Lowest level of a decomino with free and hard walls

· A B C D E
F G H I J ·

In the union of these 10 unit squares, a particle has the energy ∫|∇ψ|² + ∮αψ², so that ∂ψ/∂n + αψ = 0 on the boundary. Here α = ∞ (hard, ψ = 0) along the left of A; and α = 0 (free, or Neumann) on every other wall. Bound the lowest eigenvalue λ, in the continuum. Which shared edges matter most to the lower bound?

Bounds are rounded outwards (lower ones down, upper ones up). Gaps and losses come from the printed bounds.

Along a straight run of squares, the energy per unit probability is at least the lowest level of an interval with the same length and end coefficients.

direction | runs | length | α at the ends | level ≥
along x | ABCDE | 5 | 0, ∞ | 0.0986
along x | FGHIJ | 5 | 0, 0 | 0
along y | AG, BH, CI, DJ | 2 | 0, 0 | 0
along y | E, F | 1 | 0, 0 | 0

No square's two runs are cheaper than F's, so slicing gives only λ ≥ 0.

From above, try a piecewise bilinear ψ with these corner values:

 ·  0  5 10 13 15 16
 2  0  6 10 13 15 16
 1  3  6 10 13 14  ·

Summed over A to J, ∫|∇ψ|² = (184 + 124 + 54 + 24 + 6 + 22 + 144 + 96 + 54 + 16)/6 = 362/3 and ∫ψ² = (364 + 2224 + 4788 + 7068 + 8652 + 88 + 576 + 2352 + 4788 + 6814)/36 = 18857/18. So λ ≤ 2172/18857 ≤ 0.1152.

Hersch's method gives each shared edge its own number p, and adds p∫ψ² over that edge to the energy on one side and −p∫ψ² on the other, which changes nothing in total. Each square then separates into intervals with these Robin coefficients at their ends (α at walls), and λ is at least the lowest square's level. The table gives each interval's two coefficients and its ground state, with rounded constants and coordinates measured within the square, and adds up the exact levels, each rounded down.

square | x ends: ground state | y ends: ground state | level ≥
A | (∞, −0.62): sin(1.03x) | (−0.74, 0): cosh(0.982(1−y)) | 1.0571 − 0.9638 = 0.0933
B | (0.62, −0.28): sin(0.386x + 0.56) | (−0.06, 0): cosh(0.247(1−y)) | 0.1493 − 0.0613 = 0.0880
C | (0.28, −0.15): cos(0.290x − 0.77) | (0, 0): 1 | 0.0843
D | (0.15, −0.09): cos(0.214x − 0.61) | (0.04, 0): cos(0.199(1−y)) | 0.0455 + 0.0394 = 0.0849
E | (0.09, 0): cos(0.296(1−x)) | (0, 0): 1 | 0.0873
F | (0, 0.09): cos(0.296x) | (0, 0): 1 | 0.0873
G | (−0.09, −0.37): cosh(0.708x − 0.13) | (0, 0.74): cos(0.767y) | −0.5011 + 0.5887 = 0.0876
H | (0.37, −0.25): sin(0.163x + 0.41) | (0, 0.06): cos(0.243y) | 0.0264 + 0.0588 = 0.0852
I | (0.25, −0.13): cos(0.290x − 0.71) | (0, 0): 1 | 0.0841
J | (0.13, 0): cos(0.353(1−x)) | (0, −0.04): cosh(0.201y) | 0.1245 − 0.0406 = 0.0839

Hence λ ≥ 0.0839, set by J. Subdividing tightens this. Each row below uses the optimal p on its grid for the lower bound, and Rayleigh–Ritz with piecewise biquadratic functions for the upper one. Graded parts grow as 1:3:5:… from both ends.

parts per side | numbers p | functions | lower | upper | gap/upper | time
1 | 12 | 54 | 0.0857 | 0.1078 | 21% | 7 ms
2 equal | 64 | 188 | 0.0925 | 0.1060 | 13% | 20 ms
4 graded | 288 | 696 | 0.0981 | 0.1039 | 5.6% | 30 ms
8 graded | 1216 | 2672 | 0.1006 | 0.1031 | 2.4% | 0.1 s
16 graded | 4992 | 10464 | 0.10172 | 0.10268 | 0.93% | 0.5 s

The undivided squares give 0.0857 with optimal p. Here one edge at a time is held at p = 0, a plain Neumann cut, and the others are re-optimized.

edge | size of its best p | λ ≥ | loss
D–E or F–G | 0.09 | 0 | 0.0857
A–G | 0.74 | 0.0574 | 0.0283
A–B | 0.62 | 0.0577 | 0.0280
B–C | 0.28 | 0.0692 | 0.0165
G–H | 0.37 | 0.0694 | 0.0163
H–I | 0.26 | 0.0710 | 0.0147
C–D | 0.15 | 0.0774 | 0.0083
I–J | 0.13 | 0.0789 | 0.0068
D–J | 0.04 | 0.0849 | 0.0008
B–H | 0.07 | 0.0852 | 0.0005
C–I | 0.0006 | 0.0857 | <0.0001

The largest p, 0.74 at A–G, isn't the most needed: its two squares hold 3.5% of the best trial state, and those of D–E hold 40%.